A Delsarte–Yudin test of a Reed–Solomon code of length 11 and dimension 3 over GF(11) as a ground state of 1/r² on S¹⁰⁹

N = 1331 classical particles lie on the unit sphere in ℝ¹¹⁰, and r is the chord between two. The energy E sums 1/r² over all 885115 pairs, and E₀ is its minimum. The candidate is the values of all polynomials of degree below 3 over GF(11) at 11 fixed points, with each symbol replaced by a vertex of a regular simplex in ℝ¹⁰ centred at 0 and the whole vector normalized.

Bounds are rounded outwards (lower ones down, upper ones up). Unlike other decimals, differences from a bound (also as percentages) use its printed value.

Words that differ in w places have the inner product 1 − (1/10)w. Any 3 symbols determine a word, so inclusion–exclusion counts its partners as 550 at w = 9, 220 at w = 10, 560 at w = 11.

With t = x·y = 1 − r²/2, a pair has f(t) = 1/(2 − 2t). The zonal polynomials of S¹⁰⁹ are P₁ = t, P₂ = (110t² − 1)/109, P₃ = (112t³ − 3t)/109, P₄ = (4256t⁴ − 224t² + 1)/4033, P₅ = (4408t⁵ − 380t³ + 5t)/4033, … Decimals are calculated from unrounded values, and then rounded.
t | partners n | f | P₂ | P₃ | P₄ | P₅
−1/10 | 560 | 5/11 | 1/1090 | 47/27250 | −509/2520625 | −4.0684×10⁻⁵
0 | 220 | 1/2 | −1/109 | 0 | 1/4033 | 0
1/10 | 550 | 5/9 | 1/1090 | −47/27250 | −509/2520625 | 2051/50412500
So E/N = ½ Σ n f = 33170/99. The candidate's structure factors S_k = 1 + Σ n P_k are S₁ = 0, S₂ = 0, S₃ = 2772/2725, S₄ = 418627/504125, S₅ = 0.99959, so it's a 2-design. Any configuration's S_k are sums of squares, and for h = Σ c_k P_k,
2E/N = 1331c₀ − h(1) + Σ n (f − h) + Σ_(k≥1) c_k S_k.
A bound needs h ≤ f and c₁, c₂, … ≥ 0.

Interpolating f at its own −1/10, −1/10, 0, 0, 1/10, 1/10 gives Newton coefficients 5/11, 50/121, 50/121, 50/121, 500/1089, 5000/9801, and h = 0.5046692 + 0.5139908 P₁ + (118810/227601) P₂ + 0.5293581 P₃ + 0.4834218 P₄ + 0.4667521 P₅. It proves E₀/N ≥ 334.347, and misses the candidate by (c₃S₃ + c₄S₄ + c₅S₅)/2 ≈ 0.70.

In an ideal 3-design, the 1330 partners would have Σt = −1, Σt² = 111/10, Σt³ = −1. Gauss quadrature puts them at the roots of 12200t² + 1090t − 101, that is at −0.146, 0.0567, with weights 376.86, 953.14. Let h touch f nearby. The divided differences of f at −1/7, −1/7, 1/15, 1/15 are
order 0: 7/16, 7/16, 15/28, 15/28
order 1: 49/128, 15/32, 225/392
order 2: 105/256, 225/448
order 3: 225/512
Newton's products expand as
t + 1/7 = 1/7 + P₁
(t + 1/7)² = 159/5390 + (2/7) P₁ + (109/110) P₂
(t + 1/7)²(t − 1/15) = 17/26950 + (331/11760) P₁ + (2507/11550) P₂ + (109/112) P₃
So h = 25317/50176 + (205669/401408) P₁ + (3597/7168) P₂ + (24525/57344) P₃. The slack f − h = (225/512)(t + 1/7)²(t − 1/15)²/(1 − t) is nonnegative on [−1, 1). Hence E₀/N ≥ (1331c₀ − h(1))/2 = (1331 × 25317/50176 − 109/56)/2, and
334.814 ≤ E₀/N ≤ 335.051.

These bounds differ by 0.237, which is 43% of the 0.557 saved over random positions. Of the slack, 2.4% comes from t = −1/10, 1.9% from t = 0, 3.7% from t = 1/10 and 92.0% from S₃.

Lower degrees give 332.2 (degree 1, contacts at −0.001) and 333.6 (degree 2, contacts at −1, 0.008).